Five strictly correlated electrons in a Gaussian cloud

In continuous three-dimensional space, five electrons have a density ρ ∝ exp(−r²). Pairs at distance d repel with w = 1/d. V is the least mean repulsion of any plan, a joint distribution of the 5 positions with density ρ.

Bounds on V are rounded outwards (lower ones down, upper ones up), and percentages come from the printed numbers. Each ⟨1/r⟩_k is rounded up.

A simple plan puts electron k in the k-th concentric shell of unit charge, in a random direction. By Newton's theorem it sees the inner ones as central charges, so V ≤ Σ(k − 1)⟨1/r⟩_k ≤ 1·1.20 + 2·0.923 + 3·0.740 + 4·0.554 ≤ 7.49.

Upper bounds. The mean number N(r) within r is 1, 2, … at r = 0.709, 0.967, 1.21, 1.52. Cut ρ into 2000 thin shells of equal weight, deal them into 400 equally likely configurations, optimize each one's angles and rotate it at random. Placing electrons at N(r) = t, 1 + t, 2 + t, … for 0 < t < 1 gives V ≤ 5.86391, the zigzag t, 2 − t, 2 + t, 4 − t, 4 + t gives 5.81553, and annealing the deal gives 5.80656 (4 s).

Lower bounds. Suppose w ≥ g = u(r) + u(r′) + Σ_{l≤L} K_l(r, r′) P_l(cos θ) at all radii and mutual angles θ, where each kernel K_l is positive semidefinite. Summed over all pairs and self-pairs, its term is a sum of squared multipole moments, which average at least those of ρ (zero for l > 0). So V ≥ 4∫ρu + ½∬ρρK₀ − ½Σ∫ρK_l(r, r). A semidefinite program finds g in 18 radial splines, and interval arithmetic checks it everywhere, lowering it slightly where needed. Gaps to the best plan are relative to its repulsion:
L | unknowns | V ≥ | gap | time | g at r = r′ = 1.1
0 | 171 | 4.75026 | 18% | 5 s | 0.455
1 | 342 | 5.77971 | 0.46% | 8 s | 0.632 + 0.229 cos θ
2 | 513 | 5.80517 | 0.024% | 8 s | 0.669 + 0.277 cos θ + 0.061 P₂
3 | 684 | 5.80523 | 0.023% | 9 s | 0.669 + 0.277 cos θ + 0.062 P₂
4 | 855 | no gain | 0.023% | 11 s | 0.670 + 0.277 cos θ + 0.062 P₂
Terms of g under 0.0005 in size are left out.

So 5.80523 ≤ V ≤ 5.80656. What follows is uncertified.

The bound's derivative approximates the Kantorovich potential v = δV/δρ; a trap −v would balance the repulsion. The last three columns are averages over the best plan, for an electron at r and for the count within r:
r | N(r) | ρ | v − v(2) | r² × outward force | distance to nearest neighbour | count's variance
0.39 | 0.20 | 0.77 | 1.69 | 0.13 | 1.3 | 0.16
0.58 | 0.60 | 0.64 | 1.50 | 0.38 | 1.3 | 0.24
0.73 | 1.07 | 0.53 | 1.32 | 0.64 | 1.3 | 0.25
0.86 | 1.56 | 0.43 | 1.16 | 0.90 | 1.3 | 0.43
0.97 | 2.01 | 0.35 | 1.03 | 1.13 | 1.3 | 0.51
1.1 | 2.55 | 0.27 | 0.874 | 1.43 | 1.3 | 0.40
1.2 | 2.95 | 0.21 | 0.757 | 1.66 | 1.4 | 0.19
1.3 | 3.32 | 0.17 | 0.644 | 1.89 | 1.5 | 0.22
1.5 | 3.94 | 0.095 | 0.432 | 2.27 | 1.5 | 0.08
1.7 | 4.39 | 0.050 | 0.243 | 2.59 | 1.6 | 0.24
2 | 4.77 | 0.016 | 0 | 2.94 | 1.9 | 0.18

How closely the rounded series for g follow w at r = r′ = 1.1 (rounded and not yet lowered, they can slightly exceed it):
θ | w | L = 1 | L = 2 | L = 4
15° | 3.482 | 0.853 | 0.991 | 0.993
30° | 1.756 | 0.830 | 0.947 | 0.949
45° | 1.188 | 0.794 | 0.880 | 0.881
60° | 0.909 | 0.747 | 0.800 | 0.801
75° | 0.747 | 0.691 | 0.716 | 0.717
90° | 0.643 | 0.632 | 0.639 | 0.639
105° | 0.573 | 0.573 | 0.573 | 0.574
120° | 0.525 | 0.518 | 0.523 | 0.524
150° | 0.471 | 0.434 | 0.467 | 0.469
180° | 0.455 | 0.403 | 0.453 | 0.455

Each program's dual is a relaxed pair distribution. In any plan 5 + 2⟨Σ_{i<j} P_l(cos θ)⟩ is a mean square, but these distributions need to keep it nonnegative only for l ≤ L:
l | L = 1 | L = 2 | L = 4 | plan
1 | 0.2 | 0.2 | 0.2 | 0.2
2 | −2.5 | 0.4 | 0.4 | 0.5
3 | 11 | 6 | 6 | 7
4 | 8 | 9 | 9 | 7
5 | 0.2 | 0.7 | 1.0 | 3
6 | 5 | 7 | 6 | 5

Some of the plan's configurations, as radii and angles from the outermost, with their repulsion before rounding:
1.6 at 0°, 1.5 at 135°, 1.1 at 107°, 1.0 at 101°, 0.31 at 64°: repulsion 5.82
1.7 at 0°, 1.4 at 149°, 1.1 at 102°, 0.94 at 95°, 0.45 at 66°: repulsion 5.83
2.0 at 0°, 1.3 at 157°, 0.97 at 97°, 0.90 at 92°, 0.54 at 66°: repulsion 5.79
1.7 at 0°, 1.3 at 125°, 1.3 at 125°, 0.65 at 81°, 0.62 at 79°: repulsion 5.88
2.0 at 0°, 1.3 at 157°, 1.0 at 101°, 0.71 at 78°, 0.68 at 77°: repulsion 5.80